Boundary terms in a cluster bound for the Hubbard model with correlated hopping on the two-leg ladder with flux π at n = 3/2

Spin-½ electrons move on an infinite one-dimensional lattice with sites A and B in each cell. Each cell's bonds, with the far end's cell offset in brackets, are of three types:
  α (one leg): A–A(1), with t = 1, κ = −0.5
  β (the other leg): B–B(1), with t = −1, κ = 0.5
  γ (rungs): A–B, with t = 1.5, κ = −0.75
Each site has three bonds.

  H = Σ_bonds [−t T_ij + κ(X_ij + X_ji)] + Σ_sites U d_i,

with T_ij = Σ_σ (c†_iσ c_jσ + h.c.), n_i = n_i↑ + n_i↓, d_i = n_i↑ n_i↓ and X_ij = Σ_σ (c†_iσ c_jσ + h.c.) n_i,−σ. Here U = 6. There are n = 3/2 electrons per site, or 3 per cell, and e is the ground-state energy per site.

Take the cluster A0 B0 A1 B1 A2 B2, with sites numbered 1 to 6 in that order. Sites are named by position, so B1 is site B of cell 1. Which equalities between the means of equivalent operators raise its lower bound on e most, once the weights of H's own terms are optimized?

Bounds are rounded outwards (lower ones down, upper ones up). Gaps and percentages come from the printed numbers.

Averaging a ground state over the lattice's symmetries keeps its energy and gives equivalent terms equal means. So if a cluster operator h has the same total coefficient, for each type of term, as one cell of H − μ Σ n_i, then 2e − 3μ = ⟨h⟩, which is at least the lowest level λ of h over all sectors of particle number and Sᶻ. Each bound has its own best μ, and a cluster's means refer to a mixture of the lowest states of h with the right density. The cluster has the bonds α 13 35, β 24 46, γ 12 34 56. Equal weights give
  h = −0.5(T_12 + T_13 + T_34 + T_35 + T_56) + 0.5(T_24 + T_46) + 2(d_1 + d_2 + d_3 + d_4 + d_5 + d_6) − 0.25(X_12 + X_13 + X_21 + X_31 + X_34 + X_35 + X_43 + X_53 + X_56 + X_65) + 0.25(X_24 + X_42 + X_46 + X_64) − μ[(1/3)(n_1 + n_2 + n_3 + n_4 + n_5 + n_6)],
and e ≥ 0.7433 at μ ≈ 7.20. The largest sector has 400 states. Some of the means that should agree are (uncertified)
  d_1 0.537, d_3 0.460;
  d_2 0.537, d_4 0.460;
  X_13 0.642, X_31 0.614;
  X_24 −0.642, X_42 −0.614;
  T_12 0.740, T_34 0.494;
  X_12 0.704, X_34 0.511;
  X_21 0.704, X_43 0.511;
  n_1 1.528, n_3 1.444;
  n_2 1.528, n_4 1.444.
The optimized weights, at μ = 8.2, round to
  h = −(T_13 + T_35)/2 + (T_24 + T_46)/2 − 0.34(T_12 + T_56)/2 − 1.16 T_34 − 0.82(X_13 + X_53)/2 − 0.18(X_31 + X_35)/2 + 0.82(X_24 + X_64)/2 + 0.18(X_42 + X_46)/2 − 0.36(X_12 + X_56)/2 − 0.39 X_34 − 0.36(X_21 + X_65)/2 − 0.39 X_43 + 1.21(d_1 + d_5)/2 + 4.79 d_3 + 1.21(d_2 + d_6)/2 + 4.79 d_4 − 2.26(n_1 + n_5)/2 − 5.94 n_3 − 2.26(n_2 + n_6)/2 − 5.94 n_4.
With 0, 1, 2, … electrons the lowest levels are about 0.00, −7.18, −13.60, −15.98, −18.09, −19.59, −21.16, −22.11, −22.908, −22.923, −22.910, −22.36, −20.80. The proved minimum gives e ≥ [−22.9234 + 8.2 × 3]/2 = 0.8383. A separate certificate, not shown, has less rounded coefficients, and its own minimum over all particle numbers gives 0.8419.

Upper bounds come from trial states. Uncorrelated sites, filled at random so as to minimize just the on-site terms, have energy 3. A Hartree–Fock state (local spins up to 0.25, a net spin of 0.25 per site) gives e ≤ 0.9687. Matrix-product states of bond dimension 16, 40 and 100 give e ≤ 0.9687, 0.9682 and 0.9664. A gap is the distance from a lower bound to 0.9664, relative to the energy 3 − 0.9664 = 2.0336 gained over the uncorrelated sites.

If operators F and G are equivalent in the lattice, a multiple of F − G may be added to h, and the best one forces ⟨F⟩ = ⟨G⟩. Below, operators are averaged over the permutations generated by (1 5)(2 6). We write S_i for the spin at i, Y_ij = Σ_σ (c†_iσ c_jσ + h.c.)(n_i,−σ − n_j,−σ)², S_ij = ½ c†_i σ c_j + h.c. (σ being the Pauli matrices) and R_kij = c†_k↑ c†_k↓ (c_i↓ c_j↑ + c_j↓ c_i↑) + h.c. For the five types of operator whose means disagree most, among simple ones on up to three orbitals, imposing just the most violated relation gives
  n_1 T_23 − n_3 T_14, with mean 0.102: e ≥ 0.8517;
  n_4 T_23 − n_2 T_14, with mean 0.102: e ≥ 0.8517;
  X_32 − X_14, with mean 0.059: e ≥ 0.8530;
  X_23 − X_41, with mean 0.059: e ≥ 0.8530;
  T_23 − T_14, with mean 0.054: e ≥ 0.8535.
Each step below makes such trials and keeps the best, reoptimizing all coefficients. An arrow is a translation, and ~ another symmetry.
step | F | G | their sites | ⟨F⟩, ⟨G⟩ before | both after | lower bound | its rise as a share of the starting gap
1 | T_23 | T_14 | B0 A1 ~ A0 B1 | 0.027, −0.027 | 0.000 | 0.8535 | 9.3%
2 | n_2 S_3·S_4 | n_4 S_1·S_2 | B0 A1 B1 ~ B1 A0 B0 | 0.017, −0.009 | 0.019 | 0.8556 | 1.7%
3 | n_1 T_24 | n_3 T_24 | A0 B0 B1 ~ A1 B0 B1 | −0.985, −1.007 | −1.023 | 0.8566 | 0.8%
4 | S_3·S_14 | S_1·S_23 | A1 A0 B1 ~ A0 B0 A1 | −0.052, −0.074 | −0.063 | 0.8594 | 2.2%
5 | S_2·S_14 | S_4·S_23 | B0 A0 B1 ~ B1 B0 A1 | 0.073, 0.045 | 0.058 | 0.8656 | 5.0%
6 | Y_14 | Y_23 | A0 B1 ~ B0 A1 | 0.009, −0.013 | −0.001 | 0.8678 | 1.8%
7 | R_124 | R_324 | A0 B0 B1 ~ A1 B0 B1 | −0.002, −0.014 | −0.009 | 0.8686 | 0.6%
8 | R_413 | R_213 | B1 A0 A1 ~ B0 A0 A1 | 0.014, 0.001 | 0.009 | 0.8694 | 0.6%
9 | S_2·S_13 | S_4·S_13 | B0 A0 A1 ~ B1 A0 A1 | −0.021, −0.026 | −0.024 | 0.8698 | 0.3%
10 | d_4 S_2·S_3 | d_2 S_1·S_4 | B1 B0 A1 ~ B0 A0 B1 | 0.005, 0.001 | 0.003 | 0.8700 | 0.2%
11 | n_4 T_12 | n_2 T_34 | B1 A0 B0 ~ B0 A1 B1 | 0.980, 0.977 | 0.980 | 0.8701 | 0.1%

At step 5 the largest mismatch, 0.037 between n_4 T_23 and n_2 T_14, would have gained 0.0035, against 0.0062 for the one kept.

Optimizing the weights of H's terms imposes 9 relations and gives 0.8419. Whole families, with P_ij = c†_i↑ c†_i↓ c_j↓ c_j↑ + h.c., add to that:
family | more relations | lower bound | share of that gap closed
+ n_k T_ij | 6 | 0.8643 | 18%
+ d_k T_ij | 6 | 0.8624 | 16%
+ X_ij | 2 | 0.8546 | 10%
+ T_ij | 1 | 0.8535 | 9.3%
+ d_k S_i·S_j | 6 | 0.8437 | 1.4%
+ n_i d_j | 6 | 0.8435 | 1.3%
+ n_i n_j | 2 | 0.8434 | 1.2%
+ d_i d_j | 2 | 0.8434 | 1.2%
+ n_k S_i·S_j | 6 | 0.8434 | 1.2%
+ n_k n_i n_j | 2 | 0.8432 | 1.0%
+ S_k·S_ij | 6 | 0.8431 | 1.0%
+ R_kij | 6 | 0.8429 | 0.8%
+ Y_ij | 2 | 0.8425 | 0.5%
+ S_i·S_j | 2 | 0.8422 | 0.2%
+ the families on up to two orbitals together | 19 | 0.8614 | 16%
+ the families on up to three orbitals together | 57 | 0.8714 | 24%
The first eight families' largest mismatches at the optimized weights are n_1 T_23 −0.098 against n_3 T_14 −0.200; d_1 T_23 −0.122 against d_3 T_14 −0.170; X_32 0.042 against X_14 −0.017; T_23 0.027 against T_14 −0.027; d_3 S_1·S_4 0.010 against d_1 S_2·S_3 0.004; n_3 d_4 0.669 against n_1 d_2 0.647; n_3 n_4 2.149 against n_1 n_2 2.126; d_3 d_4 0.167 against d_1 d_2 0.145.
The family P_ij, with two relations, gains next to nothing alone and has no row. The last row took 2 s from a warm start, and the eleven chosen relations reach 96% of its gain over their starting point.

The gap 0.0950 of the best bound splits among the terms of H by the difference of their uncertified means:
term | coefficient per site | mean in the bound | in the best trial state | part of the gap
d_i on A | 3 | 0.5114 | 0.5035 | −0.024
d_i on B | 3 | 0.5114 | 0.5035 | −0.024
T_ij on α bonds | −0.5 | 0.6622 | 0.4850 | 0.089
X_ij on α bonds | −0.5 | 0.5780 | 0.4580 | 0.060
T_ij on β bonds | 0.5 | −0.6622 | −0.4850 | 0.089
X_ij on β bonds | 0.5 | −0.5780 | −0.4580 | 0.060
T_ij on γ bonds | −0.75 | 0.6526 | 0.7445 | −0.069
X_ij on γ bonds with i on A | −0.375 | 0.6232 | 0.7375 | −0.043
X_ij on γ bonds with i on B | −0.375 | 0.6232 | 0.7375 | −0.043

Result: 0.8714 ≤ e ≤ 0.9664, a gap of 4.7%. The lower bound comes from adding the families on up to three orbitals together, by a separate certificate that is not shown.